Is there a gap in a qutrit chain with the moves 01 ↔ 10 and 12 ↔ 21?

Each site of an infinite chain has the states |0⟩, |1⟩, |2⟩, and H = Σhᵢ, where hᵢ acts on 2 consecutive sites as P₁ + P₂ + 2P₃, with orthogonal projectors on
P₁: 2|01⟩ + |10⟩
P₂: 2|12⟩ − |21⟩
P₃: the span of |11⟩, |20⟩, |22⟩
Bound Δ, the infimum of the positive spectrum over all finite defects and domain walls between zero-energy states.

All bounds are rounded outwards (lower ones down, upper ones up). The percentage width comes from the printed bounds, as does the percentage after “at least”, which is rounded down.

The moves conserve the counts N(1) and N(2). Up to period 3, the repeating pattern on which no term acts is 0.

Upper bounds. H maps a finite defect in such patterns only to other shapes and positions of it, and any positive level among these is at least Δ (z is the Bloch phase per step, tried at ±1). A search of hundreds of defects for low levels gave this example:
- …000 1 000… only hops, in steps of 1. On it 5H = 5 + 2z + 2z⁻¹. At z = −1 this is 1/5.

On 3 sites, h₁+h₂ splits the strings on which it acts into connected classes:
001 010 100: [[4,2,0], [2,5,2], [0,2,1]]/5, eigenvalues 0, 3/5, 7/5
011 101 110 (and 2 more with this spectrum): [[14,2,0], [2,5,2], [0,2,11]]/5, characteristic polynomial 25x³ − 150x² + 271x − 134, eigenvalues 0.805, 2.30, 2.90
012 021 102: [[8,−2,2], [−2,1,0], [2,0,1]]/5, eigenvalues 0, 1/5, 9/5
020 (and 3 more with this spectrum): 2
111 (and 2 more with this spectrum): 4
120 201 210: [[14,0,−2], [0,14,2], [−2,2,2]]/5, characteristic polynomial (5x − 14)(5x² − 16x + 4), eigenvalues (8 − 2√11)/5, 14/5, (8 + 2√11)/5

A short certificate, checked exactly, is M = 0.34{h₁,h₂} + 0.48{h₂,h₃} + 0.18{h₃,h₄} + 0.53{h₁,h₃} + 0.47{h₂,h₄} + {h₁,h₄} + ΣᵢΣ_P aᵢ(P) g(P) Pᵢ ≥ 0, where h = Σg(P) P:
projector | g | a₁, a₂, a₃, a₄ | g − Σa
P₁ | 1 | 0.11, 0.35, 0.38, 0.03 | 0.13
P₂ | 1 | 0.18, 0.3, 0.26, 0.13 | 0.13
P₃ | 2 | 0.38, 0.9, 0.5, 0.09 | 0.13
The anticommutators have total weight 1 at each distance up to 3, as in H², and farther terms commute and have products ≥ 0. So the translates of M add up to at most H² − 0.13H, and Δ ≥ 0.13.

Lower bounds. Let εₘ be the least nonzero level of m consecutive terms with open ends. Terms more than 1 apart commute, so their products are ≥ 0, and ‖h‖ ≤ 2. Squaring the block and adding its translates, as Knabe did, then gives Δ ≥ (mεₘ − 2)/(m − 1), which no length below makes positive. More flexibly, a semidefinite program makes Σᵢⱼhᵢhⱼ/(m − |i − j|) − γΣhᵢ/m + Y⊗1 − 1⊗Y ≥ 0 on the block, where Y acts on the excited states of m − 1 terms, within each class of strings that they connect. Over all translates Y cancels and only distant products are missing, so H² ≥ γH and Δ ≥ γ.
m | largest matrix | εₘ ≥ | in the class of | unknowns in Y | γ | seconds
2 | 3 | 1/5 | 012 | 5 | fails (≈ −0.76) | 0.02
3 | 6 | 0.1055 | 0012 | 37 | 0.199999 | 0.1
4 | 10 | 0.0847 | 00012 | – | not run | 0.04
5 | 20 | 0.0788 | 000012 | – | not run | 0.1
6 | 35 | 0.0770 | 0000012 | – | not run | 0.3
7 | 70 | 0.0765 | 00000012 | – | not run | 0.5

What mattered at m = 3. Each version of that inequality is limited by a worst block state (uncertified), whose products at distance 0, 1, … add up to about the best γ, in units of its energy. With Y = 0 it has 10, 50, 40% of its energy on successive terms, whereas Y forces equal shares.
version | % of its energy in the leading parts of h | products by distance | γ
Y = 0 | P₁: 60, P₂: 40 | 1.000, −1.342, ≈0 | none
no products beyond distance 1 | P₁: 35, P₂: 35, P₃: 30 | 1.295, −1.470 | none
full | P₁: 100 | 1.000, −0.800, ≈0 | 0.199999

So 0.199999 ≤ Δ ≤ 1/5, a width of under 0.001% of the upper bound. The level ε₇ ≤ 0.0766, with <1, <1, 1, 5, 15, 45, 34% of its energy on successive terms, lies at least 61% below Δ: the ends put it inside the bulk gap.